H in a tube of radius 2: finding a lower bound with a short, complete proof

An electron moves at distance r from a charge 1 fixed at the origin, and at distance ρ from the z axis. A hard wall confines it to ρ ≤ 2. E is the ground-state energy. In atomic units
  H = −∇²/2 + V, with V = −1/r.
A large variational calculation gives E ≈ −0.27912 (computed). The task is to prove a lower bound without a basis set.

The configurations are 0 ≤ ρ ≤ r with ρ ≤ 2. The lowest state is unique and has no nodes, so it is a function of r and ρ. With Δ = ∇²,
  |∇r|² = 1, |∇ρ|² = 1, ∇r·∇ρ = ρ/r, Δr = 2/r, Δρ = 1/ρ.

The local energy of φ = exp(−S) is
  W = Hφ/φ = V + ΔS/2 − |∇S|²/2.
For any state ψ of this form, integration by parts gives ⟨ψ|H − W|ψ⟩ = ∫|∇ψ − ψ∇φ/φ|²/2 ≥ 0, so E ≥ inf W (Barta's inequality). Here S must be finite inside the region. It may have cusps, but no kink across a surface, which would add a delta function to W. To be checked by hand, the proof must be short, so allow at most 20 terms in the numerator of W minus a constant, as one fraction in r and ρ. Limits are for ε → 0⁺. Proved bounds are rounded outwards.

A beam search adds simple terms to S one at a time, within that limit, with constants sized from the variational calculation. At each step it keeps up to three forms of S, judged by their gap to the computed E and the length of the numerator, and in all it tries about 80. The steps below retrace the start of the winning form, and show in hindsight that all but the last fall short of the final bound. Each new term is compared with others that are picked afterwards, from those that do clearly worse, or from the best few of those that are too long for the search.

Start with S = αr + β ln(4 − ρ²), for which
  W = (α − 1)/r − α²/2 − 2β/(4 − ρ²) + 2αβρ²/(r(4 − ρ²)) − 2(β² + β)ρ²/(4 − ρ²)².
A search over simple configurations finds a few that bound inf W from above.
  At r = ε, ρ = 0 (at the origin, along the axis), εW tends to C₁ = α − 1, which must not be negative.
  At r = 1.4, ρ = 1.4 (perpendicular to the axis), W is W₁ = −α²/2 + 70αβ/51 − 2450β²/2601 + 5α/7 − 5000β/2601 − 5/7.
So inf W ≤ W₁ + 35C₁/51 = −α²/2 + 70αβ/51 − 2450β²/2601 + 500α/357 − 5000β/2601 − 500/357, which is concave. Whatever the coefficients, that is at most −0.41.

Some candidates for a term γf, with all the coefficients optimized (computed):
  f | terms in the numerator | best γ | inf W
  ρ² | 8 | −0.16 | −0.355
  ρ⁶ | 14 | 0.0068 | −0.387
  rρ² | 15 | no gain (meaning under about 1% of what is left to gain)
  r³ | 15 | no gain
  rρ²/(0.5 + r²) | 41 | −0.16 | −0.362
The winning form has f = ρ², for which Δf = 4, so that S = αr + β ln(4 − ρ²) + γρ².
The winning form has one more term, ln(1 + ρ²), which raises inf W to about −0.335 (computed). But no short proof is found beyond this step, so stop here.
This step's optimum has α ≈ 1.03, β ≈ −1.00 and γ ≈ −0.161. To leave room to round the coefficients, aim for E ≥ −0.36.

Round the coefficients to fractions one at a time, optimizing the rest again. Repeat with larger denominators, and keep the shortest proof found. With S = r − ln(4 − ρ²) − 3ρ²/20,
  ∂S/∂r = 1
  ∂S/∂ρ = 2ρ/(4 − ρ²) − 3ρ/10 = ρ(8 + 3ρ²)/(10(4 − ρ²))
  ΔS = 2/r − 3/5 + 4/(4 − ρ²) + 4ρ²/(4 − ρ²)²
Multiply W + 0.36 by D = 200r(4 − ρ²)², which is positive, one part at a time:
  D(V + 0.36) = −3200 + 1152r + 1600ρ² − 576rρ² − 200ρ⁴ + 72rρ⁴
  DΔS/2 = 3200 + 640r − 1600ρ² + 480rρ² + 200ρ⁴ − 60rρ⁴
  D|∇S|²/2 = 100r(4 − ρ²)² + 20ρ²(4 − ρ²)(8 + 3ρ²) + rρ²(8 + 3ρ²)²
    = 1600r + 640ρ² − 736rρ² + 80ρ⁴ + 148rρ⁴ − 60ρ⁶ + 9rρ⁶
  N = D(W + 0.36) = 192r − 640ρ² + 640rρ² − 80ρ⁴ − 136rρ⁴ + 60ρ⁶ − 9rρ⁶
Put r = 2v + w and ρ = 2v, with 0 ≤ v ≤ 1 and w ≥ 0. Then
  N = 384v + 192w − 2560v² + 5120v³ + 2560v²w − 1280v⁴ − 4352v⁵ − 2176v⁴w + 3840v⁶ − 1152v⁷ − 576v⁶w
    = 7v⁴(1 − v)(6 − 17v)²/2 + 10v(1 − 3v)²(1 − v)²(17 + 20v) + 200v(1 − 3v)²(1 − v) + (1 − v²)(1536w + 22016v²w + 167v⁴ + 59v⁵ + 4608v⁴w)/8 + v(1 − v)³(112 + 336v + 512v² + 1065v³)/8
In the final forms, every term is a product of squares and of factors that are nonnegative in the allowed ranges, so W ≥ −0.36 everywhere, and E ≥ −0.36.